Testing the harmonic approximation for a quartic single well

(a) A particle on the line has H = −d²/dx² + V with V = x⁴/2 + x³ (ħ²/2m = 1). E₀ is its lowest energy. Let C be the estimate of E₀ from the harmonic approximation at the minimum of V. Prove or refute the claim E₀ ≥ C.
(b) As in (a), with V = 9x⁴ + x³.

Bounds are rounded outwards (lower ones down, upper ones up), and in the proof C is rounded towards E₀. Gaps and percentages come from the rounded numbers as printed.

(a) V has its least value −27/32 at x = −3/2, where its second derivative in x is 9/2. So C = −27/32 + (3/2) = 21/32 > 0.65.

Take ψ = φ = e^(−(x + 1)²/2), so that ψ′/φ = −x − 1. Averaging over the normalized φ², x is Gaussian with mean −1 and variance 1/2, so ⟨x⟩ = −1, ⟨x²⟩ = 3/2, ⟨x³⟩ = −5/2 and ⟨x⁴⟩ = 19/4. Then
  kinetic = ⟨x² + 2x + 1⟩ = 3/2 − 2 + 1 = 1/2
  potential = ⟨x⁴/2 + x³⟩ = 19/8 − 5/2 = −1/8
and E₀ ≤ 1/2 − 1/8 = 3/8 < 0.38. That is less than C, so the claim is false.

A valid lower bound. For real W(x), integrating ‖ψ′ + Wψ‖² by parts gives H = A†A + U, with A = d/dx + W and U = V + W′ − W². As A†A ≥ 0, E₀ ≥ inf U, and a number lies under U if the difference can be written with no negative term. With W = bx² + a, U = (1/2 − b²)x⁴ + x³ − 2abx² + 2bx − a², and inf U is largest near a = 0.233 and b = −0.268. For W = 1/4 − x²/4,
  W′ = −x/2 and W² = x⁴/16 − x²/8 + 1/16
  U = 7x⁴/16 + x³ + x²/8 − x/2 − 1/16
  U + 13/64 = 7x⁴/16 + x³ + x²/8 − x/2 + 9/64 = (x + 3/2)²[(7/16)(x − 5/14)² + 1/672] + (1/48)(x + 3/4)² ≥ 0
so E₀ ≥ −13/64 > −0.21.

So −0.21 ≤ E₀ ≤ 0.38, a gap of 53% of the zero-point energy (1.11). Numerically (uncertified) E₀ ≈ 0.270. On the same scale the lower bound misses it by 43%, and the upper by 9.9%. C ≈ 0.656 lies above the numerical E₀ by 35% of that scale.

(b) V has its least value −1/6912 at x = −1/12, where its second derivative in x is 1/4. So C = −1/6912 + √(1/8) = √2/4 − 1/6912 < 0.36.

With W = ax, U = 9x⁴ + x³ − a²x² + a, and inf U is largest near a = 1.96. For W = 2x,
  W′ = 2 and W² = 4x²
  U = 9x⁴ + x³ − 4x² + 2
  U − 11/8 = 9x⁴ + x³ − 4x² + 5/8 = 9(x² + x/18 − 1/4)² + (1/4)(x + 1/2)² + 2x²/9 ≥ 0
so E₀ ≥ 11/8 > 1.37. That exceeds C, so the claim is true here.

Upper bound. The mean energy of any trial state is at least E₀. Take ψ = φ = e^(−3x²/2), so that ψ′/φ = −3x. Averaging over the normalized φ², x is Gaussian with mean 0 and variance 1/6, so ⟨x²⟩ = 1/6, ⟨x³⟩ = 0 and ⟨x⁴⟩ = 1/12. Then
  kinetic = ⟨9x²⟩ = 3/2
  potential = ⟨9x⁴ + x³⟩ = 3/4
and E₀ ≤ 3/2 + 3/4 = 9/4 = 2.25.

So 1.37 ≤ E₀ ≤ 2.25, a gap of 40% of the zero-point energy (2.20). Numerically (uncertified) E₀ ≈ 2.198. On the same scale the lower bound misses it by 38%, and the upper by 2.4%. C ≈ 0.353 lies below the numerical E₀ by 84% of that scale.